Bose–Hubbard model on the zigzag chain at fixed chemical potential: moment bootstrap

Each site of the infinite zigzag chain (short bonds join i to i + 1, and long bonds i to i + 2) holds any number of bosons, n = b†b. A site has 2 short bonds and 2 long bonds.
H = −Σ_short (b_i†b_j + h.c.) − ¼ Σ_long (b_i†b_j + h.c.) + (3/2) Σ n_i(n_i − 1) + ½ Σ n_i.
Bound e, the lowest energy per site over all particle numbers.

Bounds and proved ranges are rounded outwards (lower ends down, upper ends up). Gaps come from the rounded bounds.

For a first lower bound, dropping (b_i − b_j)†(b_i − b_j) ≥ 0 from every bond leaves (3/2)n(n − 1) − 2n on each site. For n = 0, 1, 2, … this convex function starts 0, −2, −1, 3, so e ≥ −2.

Trial states give the upper bounds −0.9408 from a mean-field product with ⟨n⟩ = 0.89 and |⟨b⟩| = 0.90; −0.9876 from a product of clusters of 4 sites; −1.0183, −1.0317, −1.0328 and −1.0330 from matrix-product states of bond dimension 2, 4, 8 and 12.

The bootstrap works with the moments of a large periodic lattice's ground state, which stays a ground state when averaged over the space group, complex conjugation and the global phase. Let 1 be a neighbour of site 0 across a short bond and 2 be a neighbour across a long bond, and average over the choices. Then
e = ½⟨n⟩ + (3/2)⟨b†²b²⟩ − 2⟨b₀†b₁⟩ − ½⟨b₀†b₂⟩.
Minimizing this under constraints that the ground state obeys gives a lower bound. For any operators O, the matrix ⟨O†O′⟩ is positive (positivity), and ⟨[H, O]⟩ = 0 (stationarity). As no O can lower the energy, the matrix G(O, O′) = ½⟨O†[H, O′] + O′†[H, O]⟩ is positive too (stability). For example,
G(b, b) = −½⟨n⟩ − 3⟨b†²b²⟩ + 2⟨b₀†b₁⟩ + ½⟨b₀†b₂⟩
G(b†, b†) = 1/2 + (13/2)⟨n⟩ + 3⟨b†²b²⟩ − 2⟨b₀†b₁⟩ − ½⟨b₀†b₂⟩
G(n, n) = 2⟨b₀†b₁⟩ + ½⟨b₀†b₂⟩
G(b², b²) = −4⟨b†²b²⟩ − 6⟨b†³b³⟩ + 4⟨b₀†²b₀b₁⟩ + ⟨b₀†²b₀b₂⟩
G(b†b², b†b²) = −(7/2)⟨b†²b²⟩ − (19/2)⟨b†³b³⟩ − 3⟨b†⁴b⁴⟩ + 4⟨b₀†²b₀b₁⟩ + ⟨b₀†²b₀b₂⟩ + 2⟨b₀†³b₀²b₁⟩ + ½⟨b₀†³b₀²b₂⟩
G(b†², b†²) = 8 + 52⟨n⟩ + 40⟨b†²b²⟩ + 6⟨b†³b³⟩ − 8⟨b₀†b₁⟩ − 2⟨b₀†b₂⟩ − 4⟨b₀†²b₀b₁⟩ − ⟨b₀†²b₀b₂⟩
G(b, b†b²) = −(7/2)⟨b†²b²⟩ − 3⟨b†³b³⟩ + 2⟨b₀†²b₀b₁⟩ + ½⟨b₀†²b₀b₂⟩

The first rung is positivity for the operators 1, b₀², b₀³, and b, b† and n on site 0 and its 4 neighbours. Later rungs add stationarity and stability, which grow with the moments in use, and these groups of operators with their adjoints (not counting any that the first rung has):
hops (8 operators): b_i†b_j, n_j on bonds at site 0
far (48 operators): b within seven steps
two-step (20 operators): b_i†b_k for two-step paths that contain site 0, other than the hops
cubics (42 operators): b_i, n_i b_i, n_i b_j, b_i†b_j² on the hops' bonds
pairs (17 operators): b_i², b_i b_j there
quartics (25 operators): b_i†²b_i², b_i†²b_i b_j, n_i n_j there
integers: ⟨O†(n₀ − m)(n₀ − m − 1)O′⟩ is positive, for m = 0…3 and O of degree 2 or less
Each dual certificate is checked in interval arithmetic. Its residual is controlled by a priori bounds ⟨b†ᵏbᵏ⟩ ≤ 1.7, 1.4, 1.8, 2.4, … for k = 1, 2, …, which follow from G(bᵏ, bᵏ) ≥ 0.

Each row keeps the earlier constraints. Where there was a choice, the first column shows the gap that each candidate would leave, and the best was taken. Gaps to −1.0330 are relative to the size of the best trial state's hopping energy, which is 2.10.
gap if added | added | moments | largest matrix | e ≥ | gap | seconds (other candidates excluded)
– | first rung | 11 | 6 | −2.0417 | 48% | 0.02
– | stationarity and stability | 17 | 6 | −2.0417 | 48% | 0.02
hops 7.9%, far 48%, two-step 11%, cubics 6.6%, pairs 48%, quartics 40%, integers 46% | cubics | 95 | 26 | −1.1722 | 6.6% | 0.05
hops 4.2%, far 6.0%, two-step 3.7%, pairs 5.4%, quartics 4.3%, integers 4.5% | two-step | 186 | 26 | −1.1097 | 3.7% | 0.1
hops 3.1%, far 3.3%, pairs 3.0%, quartics 2.3%, integers 2.9% | quartics | 588 | 51 | −1.0812 | 2.3% | 0.7
hops 1.9%, far 1.6%, pairs 2.2%, integers 2.3% | far | 1170 | 51 | −1.0672 | 1.6% | 3
hops 1.3%, pairs 1.6%, integers 1.6% | hops | 1170 | 59 | −1.0597 | 1.3% | 4
pairs 1.2%, integers 1.2% | integers | 1191 | 59 | −1.0585 | 1.2% | 4
– | pairs | 1191 | 59 | −1.0582 | 1.2% | 4
The last rung has 175 stationarity equations. Its gap is 3.9% without stability, 2.0% without quartics, 2.0% without cubics, 1.9% without two-step, 1.9% without far, 1.6% without hops, 1.3% without stationarity and still 1.2% without integers or without pairs.

Some optimal moments of the first and last rungs follow. They are uncertified, and quantities at an optimum use their unrounded values. Extremizing a moment on the last rung, with the energy held below the best trial state's, proves a range for it. A dash marks a first-rung moment that isn't in e, or a range that wasn't calculated.
moment | first rung | last rung | proved range
⟨n⟩ | 1.17 | 0.93 | 0.84 to 1.02
⟨b†²b²⟩ | 0.19 | 0.40 | 0.30 to 0.50
⟨b₀†b₁⟩ | 1.17 | 0.86 | 0.77 to 0.93
⟨b₀†b₂⟩ | 1.167 | 0.815 | –
⟨n₀n₁⟩ | – | 0.742 | –
⟨b†³b³⟩ | – | 0.078 | –
At the last optimum, G(b, b†b²)² ≤ G(b, b) G(b†b², b†b²) reads 0.327² ≤ 0.463 × 0.789. The bounds leave open whether the density is exactly 1. Maximizing e under the same constraints, with no trial state, gives e ≤ −0.2414. In all, −1.0582 ≤ e ≤ −1.0330. Fitted to the last rung's moments, the operator A ≈ b₀ + 0.53n₀b₀ − 0.69 Σ_short b_j + 0.2 Σ_long b_j + 0.004n₀ Σ_short b_j − 0.019n₀ Σ_long b_j − 0.3 Σ_short n_j b_j + 0.05 Σ_long n_j b_j has ⟨A†A⟩ = 0.00076 before rounding, against 0.93 for its first term alone, so its square is a nearly tight constraint.

With stationarity, stability, cubics, two-step and quartics added, at other chemical potentials:
coefficient of Σ n | e ≥ | trial state's e | ⟨n⟩
2 | −0.108 | −0.089 | 0.20 to 0.42
5/4 | −0.483 | −0.446 | 0.49 to 0.76
−1/4 | −1.885 | −1.827 | 1.04 to 1.32
−1 | −2.888 | −2.822 | 1.31 to 1.59